Moment bounds for ions of spin 1/2 and 1 joined by two ligands at 105°

The cluster has seven orbitals and 11 electrons, with model parameters in eV:
- ion A: orbital d₁ at ε = −5; U = 8
- ligands L and M: orbitals x and y at ε = −6; U = 4, J = 1.2
- ion B: orbitals d₁ and d₂ at ε = −11; U = 8, J = 1
Each atom has Σ εᵢnᵢ + U Σ nᵢ↑nᵢ↓, plus Kanamori's (U − 5J/2)nᵢnⱼ − 2J Sᵢ·Sⱼ + J(c†ᵢ↑c†ᵢ↓cⱼ↓cⱼ↑ + h.c.) for each pair of its orbitals. The hopping −t Σσ (c†ᵢσ cⱼσ + h.c.) has t = 1.19 for A(d₁)–L(x) and A(d₁)–M(x); t = −1.19 for B(d₁)–L(x) and B(d₁)–M(x); t = 0.91 for A(d₁)–L(y), B(d₁)–L(y), A(d₁)–M(y) and B(d₁)–M(y); t = −0.1 for A(d₁)–B(d₁).

E(S) is this finite model's lowest energy with total spin S, measured from −46 eV, the rounded minimum without hopping. Do high-degree operators on single atoms or bilinears between atoms give the better lower bound?

Bounds are rounded outwards (lower ones down, upper ones up). Gaps and percentages come from the printed numbers, and those marked ≤ are rounded up.

Writing n(s) for n electrons with spin s, the interacting atoms have these lowest energies at and near their fillings:
- A: 0(0) at 0; 1(1/2) at −5; 2(0) at −2
- L and M: 2(0) at −9.2; 2(1) at −11.6; 3(1/2) at −12; 4(0) at −12
- B: 1(1/2) at −11; 2(0) at −15; 2(1) at −17; 3(1/2) at −14

Without hopping, a lowest state has 1(1/2) on A, 4(0) on L, 4(0) on M and 2(1) on B, at −5 − 12 − 12 − 17. With it, numerical eigenvectors give E(1/2) ≤ −2.17043 and E(3/2) ≤ −2.16946. For certified lower bounds we minimize ⟨H⟩ over symmetric moments that make ⟨X†Y⟩ positive semidefinite for X and Y in one list for the whole cluster, in a state annihilated by Σnᵢ − 11, by the total Sᶻ − S and S⁺, and by operators that lead to an impossible sector. The list always has 1, c, c† and the bilinears within each atom.

One route adds the bilinears between atoms, which gives the D, Q and G conditions. The other makes each interacting atom's density matrix positive, and adds the spin-½ parts of its cubic operators c†cc and quintic ones c†c†ccc, with adjoints, in which just one orbital, a hopping one, appears an odd number of times. For example, with L's orbitals numbered in order, the commutator of c₁↑ with that atom's energy is −6c₁↑ + 4n₁↓c₁↑ + 0.4n₂↑c₁↑ + 1.6n₂↓c₁↑ − 1.2S⁻₂c₁↓ + 1.2c†₁↓c₂↓c₂↑. Spin dressing adds Sᶻc↑ + S⁻c↓, with an ion's spin and another atom's hopping electron.

constraints | moments for each S | seconds | E(1/2) ≥ | E(3/2) ≥ | gap/|E(1/2)|
atomic density matrices | 179, 179 | 0.4 | −3.158 | −2.1776 | 46%
those + cubic | 433, 433 | 2.2 | −2.547 | −2.16953 | 17%
those + cubic + quintic | 937, 937 | 12 | −2.463 | −2.16953 | 13%
DQG | 595, 595 | 3.9 | −2.17049 | −2.16947 | ≤0.01%
DQG + atomic density matrices | 607, 607 | 10 | −2.17049 | −2.16947 | ≤0.01%
both routes | 1271, 1271 | 36 | −2.17045 | −2.16947 | ≤0.01%
both + spin dressing | 1621, 1621 | 72 | −2.17045 | −2.16947 | ≤0.01%

For the doublet, which hopping takes down to −2.17 eV, DQG ends within 0.06 meV, while the atomic route leaves 292.57 meV. The trial states put the quartet 0.97 meV above the doublet, and the table proves at least 0.96 meV. These are some uncertified optimal moments for S = 1/2, each rounded on its own, where a hop is Σσ (c†c + h.c.).

mean of | first row | with cubic | DQG | last row | trial state, symmetrized
electrons in A(d₁) | 1.000 | 1.110 | 1.204 | 1.204 | 1.204
electrons in L(x) | 1.668 | 1.814 | 1.860 | 1.860 | 1.860
electrons in L(y) | 1.878 | 1.895 | 1.935 | 1.935 | 1.935
electrons in B(d₁) | 1.000 | 1.123 | 1.206 | 1.206 | 1.206
electrons in B(d₂) | 1.909 | 1.350 | 1.000 | 1.000 | 1.000
spin squared on A | 0.750 | 0.667 | 0.596 | 0.596 | 0.596
spin squared on B | 0.864 | 1.399 | 1.742 | 1.742 | 1.742
hop A(d₁)–L(x) | 0.942 | 0.612 | 0.495 | 0.495 | 0.495
hop A(d₁)–L(y) | 0.403 | 0.427 | 0.304 | 0.304 | 0.304
hop A(d₁)–B(d₁) | 0.671 | 0.135 | 0.173 | 0.173 | 0.173
hop L(x)–B(d₁) | −0.942 | −0.578 | −0.494 | −0.494 | −0.494
spin product of A and B | −0.312 | −0.489 | −0.710 | −0.710 | −0.710

Scaling every hopping changes the comparison as follows, leaving out S = 3/2 (within 1 meV throughout).

S | factor | E(S) ≤ | with cubic | gap | DQG | gap
1/2 | 0.25 | −0.18083 | −0.1847 | 2.1% | −0.18084 | ≤0.01%
1/2 | 0.5 | −0.66678 | −0.7145 | 7.2% | −0.66679 | ≤0.01%
1/2 | 2 | −7.10255 | −7.450 | 4.9% | −7.10348 | 0.013%
1/2 | 4 | −19.27835 | −19.443 | 0.85% | −19.27840 | ≤0.01%